He⁺ in a hard sphere with an electric field

In atomic units and without spin, H = ½p² − 2/r + 0.8z in the continuum ball r < 2, with ψ = 0 at its wall. Enclose E, the lowest level with L_z = 0. Levels are counted within that sector.

Bounds are rounded outwards (lower ones and floors down, upper ones up). Gaps come from the printed numbers.

Split off U = 0.8z, which is at least −1.6 in the ball. The rest separates, and local energies bound its first levels:
level | orbital | at least | with U = −1.6
1 | 1s | −1.934 | −3.534
2 | 2p | 0.574 | −1.026
3 | 2s | 1.680 | 0.080
4 | 3d | 2.485 | 0.885

Try f = (2 − r)Y(0, 0), where Y(ℓ, m) are normalized spherical harmonics with Condon–Shortley signs.
  zY(0, 0) = r[(√3/3)Y(1, 0)], and ⟨r⟩ = 1.
With ⟨½p²⟩ = 5/4 and ⟨1/r⟩ = 5/4, E ≤ 1.25 − 2.5 ≤ −1.250, and the variance is 3.056. Temple's bound E ≥ ⟨H⟩ − variance/(ρ − ⟨H⟩) needs a floor ρ under level 2 but above ⟨H⟩, and −1.026 is one.

To raise it, replace U by sU − 1.6(1 − s), so that every level rises with s. A floor ρ for one level then stays valid at larger s. There, each negative root of (H − ρ)v = μ(H − ρ)²v in a basis gives a floor ρ + 1/μ for one of the levels below (Lehmann). With 105 polynomials, and each s chosen beforehand from their Ritz values:
s | floor used | new floors, from level 1 | seconds, given the matrices
0.45 | 0.885 for level 4 | −2.823, −0.348, 0.819 | 0.005
1 | 0.819 for level 3 | −1.982, 0.387 | 0.005
With ρ = 0.387 as the floor for level 2, the single function f gives about −1.2500 − 3.056/1.637, so E ≥ −3.2. Four orthogonal functions, each normalized, do better:
function | row of H | row of H² | coefficient
(2 − r)Y(0, 0) | −1.25, 1.32, 0.49, 0 | 4.62, 0.16, 0.22, 1.08 | 10
(2 − r)(r − 1)Y(0, 0) | 1.32, 1.75, 0.33, 0.42 | 0.16, 15.16, 2.20, 4.62 | −1
r(2 − r)Y(1, 0) | 0.49, 0.33, 0.88, 1.26 | 0.22, 2.20, 4.14, 15.21 | −7
r(2 − r)(r − 5/4)Y(1, 0) | 0, 0.42, 1.26, 5.93 | 1.08, 4.62, 15.21, 72.61 | 1
That mixture has ⟨H⟩ ≈ −183.06/151 ≈ −1.21, ⟨H²⟩ ≈ 548.85/151 ≈ 3.63 and variance 2.17, so −2.6 ≤ E ≤ −1.2.

Lehmann's lower bound is Temple's for the best mixture. Here it and Ritz's upper bound use polynomials in r, x, y and z that vanish at the wall, and Δ ≈ 2.37 is the distance to level 2.
degree | functions | Lehmann from −1.026 | Lehmann from 0.387 | Ritz | gap/Δ | seconds, given the matrices
1 | 1 | −15 | −3.2 | −1.2 | 0.84 | 0.004
2 | 3 | −4.7 | −2.69 | −1.79 | 0.38 | 0.004
3 | 6 | −2.84 | −2.31 | −1.95 | 0.15 | 0.003
4 | 10 | −2.071 | −2.014 | −1.979 | 0.015 | 0.004
5 | 15 | −1.9861 | −1.9831 | −1.9812 | 8.0e-4 | 0.004
7 | 28 | −1.9813649 | −1.9813613 | −1.9813589 | 1.0e-6 | 0.004

The best function has ⟨z⟩ ≈ −0.123 (f has 0), and its largest weights are 0.9806 on Y(0, 0), 0.0191 on Y(1, 0), 2.1e-4 on Y(2, 0) and 1.3e-6 on Y(3, 0) (uncertified).

Scaling the applied field:
factor | steps in s | level 2's floor before | after | lower | upper
0.1 | 0 | 0.414 | 0.414 | −1.93354 | −1.93353
0.3 | 1 | 0.094 | 0.555 | −1.93735 | −1.93734
0.7 | 1 | −0.546 | 0.477 | −1.95655 | −1.95654
1 | 2 | −1.026 | 0.387 | −1.98137 | −1.98135
1.3 | 2 | −1.506 | 0.119 | −2.01555 | −2.01554